Bounds on the spin states of two spin-1 ions joined by a ligand at 100°

The cluster has six orbitals and eight electrons, with model parameters in eV:
- ions A and B: orbitals d₁ and d₂ at ε = −2.4; U = 4, J = 0.8
- ligand L: orbitals x and y at ε = −6; U = 3, J = 0.6
Each atom has Σ εᵢnᵢ + U Σ nᵢ↑nᵢ↓, plus Kanamori's (U − 5J/2)nᵢnⱼ − 2J Sᵢ·Sⱼ + J(c†ᵢ↑c†ᵢ↓cⱼ↓cⱼ↑ + h.c.) for each pair of its orbitals. The hopping −t Σσ (c†ᵢσ cⱼσ + h.c.) has t = 0.92 for A(d₁)–L(x); t = −0.92 for B(d₁)–L(x); t = 0.77 for A(d₁)–L(y) and B(d₁)–L(y); t = −0.1 for A(d₁)–B(d₁).

E(S) is this finite model's lowest energy with total spin S, measured from −18.4 eV, the rounded minimum without hopping. Which spin is lowest, and how much of the Hilbert space does a proof need?

Bounds are rounded outwards (lower ones down, upper ones up, after a tiny safety margin that can shift even round values). Differences and percentages come from the printed numbers.

Write n(s) for an atom with n electrons and spin s. The atomic multiplets used below are
- A and B: 1(1/2) at −2.4; 2(1) at −3.2; 2(0) at −1.6; 3(1/2) at 0.8
- L: 2(1) at −10.8; 2(0) at −9.6 and −8.4; 3(1/2) at −12; 4(0) at −12

Sort the states of spin S into classes by the multiplet on each atom, merging classes that differ by a symmetry of the bond pattern. If a state's parts have lengths xₖ, then ⟨H⟩ ≥ Σ fₖxₖ² − 2Σ τₖₗxₖxₗ, where fₖ is class k's atomic energy and τₖₗ, for l < k, is the norm of the hopping between two classes. So this comparison matrix's lowest eigenvalue bounds E(S) from below. H also conserves the parity of the electron count in each of {A(d₁), L(x), L(y), B(d₁)}, A(d₂) and B(d₂), so each parity sector can have its own matrix, and E(S) is at least the least of their bounds. Numerically a lowest state lies in (even, odd, odd) for S = 0, 1 and 2. There the matrix has eight classes for S = 0, eight classes for S = 1 and three classes for S = 2. Hopping within a class lowers f by the amount shown.

class | A L B | f | τ to earlier rows, S = 0 | τ to earlier rows, S = 1 | τ to earlier rows, S = 2 | x² at the bound, S = 2 | true weight
1 | 2(1) 4(0) 2(1) | 0 | – | – | – | 0.861 | 0.865
2 | 2(1) 4(0) 2(0) | 1.6 | no such state | – | no such state | – | –
3 | 2(0) 4(0) 2(0) | 3.2 | – | no such state | no such state | – | –
4 | 3(1/2) 3(1/2) 2(1) | 4 | 1.70 to 1, 0.0500 within | 1.70 to 1, 1.20 to 2, 0.100 within | 1.70 to 1, 0.100 within | 0.135 | 0.131
5 | 3(1/2) 4(0) 1(1/2) | 4.8 | 0.173 to 1, 0.100 to 3, 1.47 to 4 | 0.141 to 1, 0.141 to 2, 1.47 to 4 | no such state | – | –
6 | 3(1/2) 3(1/2) 2(0) | 5.6 | 1.70 to 3, 0.0866 to 4, 0.848 to 5, 0.0500 within | 1.20 to 2, 0.0866 to 4, 0.848 to 5, 0.0500 within | no such state | – | –
7 | 3(1/2) 2(1) 3(1/2) | 9.2 | 0.848 to 4, 1.47 to 6 | 1.47 to 4, 1.20 to 6 | 1.70 to 4 | 0.004 | 0.004
8 | 3(1/2) 2(0) 3(1/2) | 10.4 | 1.47 to 4, 0.848 to 6 | 1.47 to 4, 0.848 to 6 | no such state | – | –
9 | 3(1/2) 2(0) 3(1/2) | 11.6 | 1.47 to 4, 0.848 to 6 | 1.47 to 4, 0.848 to 6 | no such state | – | –

With their entries unrounded, the matrices' lowest eigenvalues are at least −0.7990, −0.9901 and −0.6725. Next, keep all states below a cut in f. Alone they give an upper bound. Keeping their coupling to the rest, whose own block is replaced by floors from its comparison matrix, gives a lower bound. For S = 2 the cuts keep 1, 1, 9, 13 and 15 of 15 states. The last row is a verified diagonalization, and the others took 0.4 s in all.

method | E(0) | E(1) | E(2)
classes by charge alone | ≥ −1.4767 | ≥ −1.1873 | ≥ −0.6903
classes by multiplet | ≥ −0.8596 | ≥ −1.2319 | ≥ −0.6903
classes by multiplet and parity | ≥ −0.7990 | ≥ −0.9901 | ≥ −0.6725
cut at 1 eV | [−0.799, 0.001] | [−0.991, 0.001] | [−0.673, 0.001]
cut at 3 eV | [−0.799, 0.001] | [−0.991, 0.001] | [−0.673, 0.001]
cut at 6 eV | [−0.6566, −0.6232] | [−0.6579, −0.6238] | [−0.6604, −0.6250]
cut at 10 eV | [−0.6566, −0.6321] | [−0.6579, −0.6418] | [−0.6604, −0.6603]
cut at 16 eV | [−0.6566, −0.6565] | [−0.6579, −0.6578] | [−0.6604, −0.6603]
all states | [−0.65656, −0.65655] | [−0.65782, −0.65781] | [−0.66033, −0.66032]

For S = 2 the multiplet bound in the sector shown misses the last row's upper end by 0.01218 eV, or 1.8% of |E(2)|, which measures the gain from hopping. Making the true state's couplings between classes all negative changes nothing, so the slack comes from its parts not attaining the norms and floors. Finer classes needn't help: for S = 1, splitting the charge classes by multiplet lowers the bound. The ground state is a quintet, and the triplet is 2.50 to 2.52 meV higher. Given its upper bound, the rows down to the cut at 6 eV already exclude the other spins shown. Comparing the bounds by multiplet and parity with each other would wrongly favour S = 1. Successive intervals from S = 0 are in the ratio 1 : 1.99, where a Heisenberg coupling gives 1 : 2 and pure double exchange gives equal ones.

With every hopping scaled, the bound by multiplet and parity and a numerical eigenvector give these brackets.

factor | E(0) | E(1) | E(2) | width/|E(2)|
0.25 | [−0.0464, −0.0449] | [−0.0471, −0.0448] | [−0.04498, −0.04473] | 0.56%
0.5 | [−0.191, −0.175] | [−0.204, −0.175] | [−0.1777, −0.1758] | 1.1%
1.5 | [−1.843, −1.352] | [−2.415, −1.356] | [−1.398, −1.365] | 2.4%
2 | [−3.231, −2.190] | [−4.172, −2.198] | [−2.272, −2.213] | 2.7%